Casimir bounds for a Heisenberg magnet on a tree of five sites

Site i has spin sᵢ and spin vector Sᵢ (ħ = 1). Enclose the lowest eigenvalue E₀ of
  (a) H = 2S₁·S₂ + S₂·S₃ + 2S₂·S₄ + S₄·S₅, with all spins 3/2
  (b) H = 2S₁·S₂ + 2S₂·S₃ + S₂·S₄ + S₄·S₅, with all spins 3/2
  (c) H = S₁·S₂ + S₂·S₃ + S₂·S₄ + S₄·S₅, with spin 1/2 on sites 1, 3 and 5; 5/2 on sites 2 and 4

Bounds are rounded outwards (lower ones down, upper ones up). Percentages come from the rounded numbers as printed.

(a) Giving each term its own lowest eigenvalue, E₀ ≥ −45/2. Larger blocks can do better, and the addition of angular momenta solves some of them.

If the spins of two groups of sites add up to p ≥ q, the scalar product of their spin vectors is at least −q(p + 1). Allowing stars (a site with some of its neighbours), write H as the sum of the left sides in
  S₄·S₅ ≥ −(3/2)·(5/2) = −15/4
  S₂·(S₁ + S₄) ≥ −(3/2)·4 = −6
  S₂·(S₁ + S₃ + S₄) ≥ −(3/2)·(11/2) = −33/4
The shared terms add up: 1 + 1 = 2 for S₁·S₂, S₂·S₄. So E₀ ≥ −18.

For an upper bound, take the state with
  S₁ + S₃ + S₄ (spin 9/2) and S₂ + S₅ (spin 3) coupled to spin 3/2 up, with scalar product −33/2 and ⟨S₁ᶻ⟩ = ⟨S₃ᶻ⟩ = ⟨S₄ᶻ⟩ = 11/10, ⟨S₂ᶻ⟩ = ⟨S₅ᶻ⟩ = −9/10
In a group of sites at its largest spin p, Sᵢ acts as sᵢ/p times the group's spin, and an inner bond gives sᵢsⱼ. The moments follow from a rule: if spins p and q are coupled to total spin S with Sᶻ = S, the first has the mean z component [S(S+1) + p(p+1) − q(q+1)]/(2S + 2). This gives ⟨H⟩ = 2·(−11/4) − 11/4 + 2·(−11/4) − 11/4 = −33/2 = −16.5.

Hence −18 ≤ E₀ ≤ −16.5, a gap of 9.1% of the trial energy's depth below the spectrum's mean (at 0). Numerically (uncertified) E₀ ≈ −16.8544, so the lower bound has 76% of the slack.

(b) Term by term, E₀ ≥ −45/2.

Allowing stars, write H as the sum of the left sides in
  S₄·S₅ ≥ −15/4
  S₂·(S₁ + S₃) ≥ −6
  S₂·(S₁ + S₃ + S₄) ≥ −33/4
Here 1 + 1 = 2 for S₁·S₂, S₂·S₃. So E₀ ≥ −18.

For an upper bound, take the state with
  S₁ + S₃ + S₄ (spin 9/2) and S₂ + S₅ (spin 3) coupled to spin 3/2 up, with scalar product −33/2 and ⟨S₁ᶻ⟩ = ⟨S₃ᶻ⟩ = ⟨S₄ᶻ⟩ = 11/10, ⟨S₂ᶻ⟩ = ⟨S₅ᶻ⟩ = −9/10
This gives ⟨H⟩ = 2·(−11/4) + 2·(−11/4) − 11/4 − 11/4 = −33/2 = −16.5.

Hence −18 ≤ E₀ ≤ −16.5, a gap of 9.1% of the trial energy's depth below the spectrum's mean (at 0). Numerically E₀ ≈ −17.1115, so the lower bound has 59% of the slack.

(c) Term by term, E₀ ≥ −14.

Allowing stars, write H as the sum of the left sides in
  S₄·S₅ ≥ −(1/2)·(7/2) = −7/4
  S₂·(S₁ + S₃ + S₄) ≥ −(5/2)·(9/2) = −45/4
So E₀ ≥ −13.

For an upper bound, take the state with
  S₂ + S₅ (spin 3) and S₁ + S₃ + S₄ (spin 7/2) coupled to spin 1/2 up, with scalar product −27/2 and ⟨S₁ᶻ⟩ = ⟨S₃ᶻ⟩ = 3/14, ⟨S₂ᶻ⟩ = −5/6, ⟨S₄ᶻ⟩ = 15/14, ⟨S₅ᶻ⟩ = −1/6
This gives ⟨H⟩ = −45/28 − 45/28 − 225/28 − 45/28 = −90/7 ≤ −12.8571.

Hence −13 ≤ E₀ ≤ −12.8571, a gap of 1.1% of the trial energy's depth below the spectrum's mean (at 0). Numerically E₀ ≈ −12.9297, so the upper bound has 51% of the slack.